Classical Heisenberg spins on the bcc lattice, with J₁, J₂, J₃ and J₅

The infinite bcc lattice consists of the integer points (x, y, z) with all three coordinates even or all odd, with metric R² = x² + y² + z². Each site has a classical unit vector S in three dimensions, and H = Σ J Sᵢ·Sⱼ, counting each pair once, with couplings labelled by symmetry class.

class | R² | example | pairs per site
1 | 3 | (0,0,0) to (1,1,1) | 4
2 | 4 | (0,0,0) to (2,0,0) | 3
3 | 8 | (0,0,0) to (2,2,0) | 6
5 | 12 | (0,0,0) to (2,2,2) | 4

Bound the ground-state energy per site, E₀, for (J₁, J₂, J₃, J₅) = (8, 6, 3, 1), (10, 2, −2, 1), (10, 8, 4, 1) and (−3, 2, 1, −1).

Decimal bounds are rounded outwards (lower ones down, upper ones up). The field that saturates the spins is rounded up, and gaps come from the printed bounds.

The Luttinger–Tisza method relaxes |S| = 1 on every site to ⟨|S|²⟩ = 1 on average. The energy is then a quadratic form in Fourier modes, so E₀ ≥ min λ(k), where λ is Λ = ½ Σ J e^(ik·r), summed over the separations r. Here k·r = ux + vy + wz.
Λ = 4J₁ cos u cos v cos w + J₂(cos 2u + cos 2v + cos 2w) + 2J₃(cos 2u cos 2v + cos 2u cos 2w + cos 2v cos 2w) + 4J₅ cos 2u cos 2v cos 2w

Symmetric points of the zone give:
k₁ = (0°, 0°, 0°): 4J₁ + 3J₂ + 6J₃ + 4J₅
k₂ = (180°, 0°, 0°): 3J₂ + 6J₃ + 4J₅ − 4J₁
k₃ = (90°, 90°, 0°): 4J₅ − J₂ − 2J₃
k₄ = (90°, 90°, 90°): 6J₃ − 3J₂ − 4J₅

For (8, 6, 3, 1), in terms of each class's mean C = ⟨Sᵢ·Sⱼ⟩, the energy per site is E = 32C₁ + 18C₂ + 18C₃ + 4C₅ ≥ −72. A squared sum of the spins a, b, c, … of a cluster is never negative, and averaging it over the cluster's symmetry images constrains these means. Brackets give the classes of its pairs. Elaborate squares can do better than simple ones, but are listed only where they match the best bound from λ.
On the centred tetrahedron a (0,0,0), b (2,2,0), c (1,1,1), d (2,0,2), e (0,2,2) [ac, bc, cd, ce in class 1; ab, ad, ae, bd, be, de in 3], ⟨|a + b + 2c + d + e|²⟩ = 8 + 16C₁ + 12C₃, so L₁ = 2 + 4C₁ + 3C₃ ≥ 0.
On the octahedron a (1,1,−1), b (0,0,0), c (2,0,0), d (0,2,0), e (2,2,0), f (1,1,1) [ab, ac, ad, ae, bf, cf, df, ef in 1; af, bc, bd, ce, de in 2; be, cd in 3], ⟨|a + b + c + d + e + f|²⟩ = 6 + 16C₁ + 10C₂ + 4C₃, so L₂ = 3 + 8C₁ + 5C₂ + 2C₃ ≥ 0.
On a (0,0,0), b (2,0,0), c (0,2,0), d (1,1,1), e (0,0,2), f (2,2,2) [ad, bd, cd, de, df in 1; ab, ac, ae in 2; bc, be, bf, ce, cf, ef in 3; af in 5], ⟨|a + b + c + d + e + f|²⟩ = 6 + 10C₁ + 6C₂ + 12C₃ + 2C₅, so L₃ = 3 + 5C₁ + 3C₂ + 6C₃ + C₅ ≥ 0.
On a (0,0,0), b (0,2,0), c (2,2,0), d (1,1,1), e (0,0,2), f (2,0,2) [ad, bd, cd, de, df in 1; ab, ae, bc, ef in 2; ac, af, be, cf in 3; bf, ce in 5], ⟨|a + b + c + d + e + f|²⟩ = 6 + 10C₁ + 8C₂ + 8C₃ + 4C₅, so L₄ = 3 + 5C₁ + 4C₂ + 4C₃ + 2C₅ ≥ 0. So E + 198/13 = (18/13)L₁ + (74/39)L₂ + (20/39)L₃ + (68/39)L₄ ≥ 0.
In floating point, λ = 72, 8, −8, −4 at the symmetric points. A numerical search suggests the line k = (q, 180° − q, 0). Along it, with t = cos 2q, λ = 10t² + 8t − 10, which is least at t = −2/5, where it is −58/5. The least found is −58/5, at k = (123.2°, 56.8°, 0°). A grid of N steps along each reciprocal period misses at most B(2π/N)²/8, where B sums bounds on Λ's second derivatives in those phases. With B = 180, the grids N = 8, 64, 8192 (refined only where needed, in interval arithmetic) have the least λ = −11.3137, −11.5970, −11.6000, and so prove E₀ ≥ −25.2, −11.82, −11.6001, in 1 s.
Coplanar spins at azimuth k·r on the site at r, with k = (180°, 56.8°, 56.8°), all at polar angle 90° (as whenever none is given), have C = (−0.299825, 0.066434, −0.213473, 0.160279) and E ≤ −11.5999. So −11.6001 ≤ E₀ ≤ −11.5999. Relative to the size of the upper bound, the gaps were 521% (bonds), 31% (squares) and 0.0017% (Luttinger–Tisza, all from the grid and rounding). The lower bound used only ⟨|S|²⟩ = 1, so it holds for every mode. The uniform mode has eigenvalue 72, so at magnetization M, E ≥ −11.6001 + 83.6001M², and a field h ≥ 167.21, which adds −hM, saturates the spins.

For (10, 2, −2, 1), E = 40C₁ + 6C₂ − 12C₃ + 4C₅ ≥ −62.
On (0,0,0), (2,0,0), (1,1,1) [ac, bc in 1; ab in 2], ⟨|a + b + 2c|²⟩ = 6 + 8C₁ + 2C₂, so L₅ = 3 + 4C₁ + C₂ ≥ 0.
On (0,0,0), (1,1,1), (2,2,2) [ab, bc in 1; ac in 5], ⟨|a + 2b + c|²⟩ = 6 + 8C₁ + 2C₅, so L₆ = 3 + 4C₁ + C₅ ≥ 0. So E + 42 = 6L₅ + 4L₆ + 12(1 − C₃) ≥ 0.
Here λ = 38, −42, 6, −22 at the symmetric points. The least found is −42, at k₂.
Collinear spins with k = (180°, 0°, 0°) have C = (−1, 1, 1, 1) and E = −42. So E₀ = −42. The gaps were 48% (bonds) and 0 (squares).

For (10, 8, 4, 1), E = 40C₁ + 24C₂ + 24C₃ + 4C₅ ≥ −92. Better, E + 244/13 = (8/13)L₁ + (36/13)L₂ + (28/13)L₃ + (12/13)L₄ ≥ 0.
Here λ = 92, 12, −12, −4 at the symmetric points. A numerical search suggests the line k = (2q, q, 0). Along it, with t = cos q, λ = 192t⁶ − 160t⁴ + 80t³ + 24t² − 40t − 4, which is least at t = 1/2. The least found is −15, at k = (120°, 60°, 0°). With B = 228, the grids N = 8, 64, 8192 have the least λ = −14.4853, −14.9902, −15.0000, and so prove E₀ ≥ −32.1, −15.27, −15.0001, in 0.9 s.
Coplanar spins with k = (120°, 60°, 0°) have C = (−1/4, 0, −1/4, 1/4) and E = −15. So −15.0001 ≤ E₀ ≤ −15. The gaps were 513% (bonds), 25% (squares) and 0.00067% (Luttinger–Tisza, all from the grid and rounding).

For (−3, 2, 1, −1), E = −12C₁ + 6C₂ + 6C₃ − 4C₅ ≥ −28.
On the regular tetrahedron a (0,0,0), b (2,2,0), c (2,0,2), d (0,2,2) [all pairs in class 3], ⟨|a + b + c + d|²⟩ = 4 + 12C₃, so L₇ = 1 + 3C₃ ≥ 0.
On the rectangle a (0,0,0), b (2,2,0), c (0,0,2), d (2,2,2) [ac, bd in 2; ab, cd in 3; ad, bc in 5], ⟨|a + b − c − d|²⟩ = 4 − 4C₂ + 4C₃ − 4C₅, so L₈ = 1 − C₂ + C₃ − C₅ ≥ 0.
On a (1,1,−1), b (0,0,0), c (2,0,0), d (0,2,0), e (1,−1,1), f (−1,1,1), g (1,1,1), k (0,0,2), l (2,2,2) [ab, ac, ad, be, bf, bg, ce, cg, df, dg, ek, fk, gk, gl in 1; ag, bc, bd, bk, eg, fg in 2; ae, af, cd, ck, cl, dk, dl, ef, kl in 3; ak, al, cf, de, el, fl in a further class 4, with R² = 11; bl in 5], ⟨|a − 2b − c − d + e + f + g − k + l|²⟩ = 12 − 32C₁ + 18C₂ + 6C₃ − 4C₅, so L₉ = 6 − 16C₁ + 9C₂ + 3C₃ − 2C₅ ≥ 0. So E + 8 = L₇ + (3/4)L₈ + (3/4)L₉ + (7/4)(1 − C₅) ≥ 0.
Here λ = −4, 20, −8, 4 at the symmetric points. The least found is −8, at k₃.
Collinear spins with k = (90°, 90°, 0°) have C = (0, −1/3, −1/3, 1) and E = −8. So E₀ = −8. The gaps were 250% (bonds) and 0 (squares).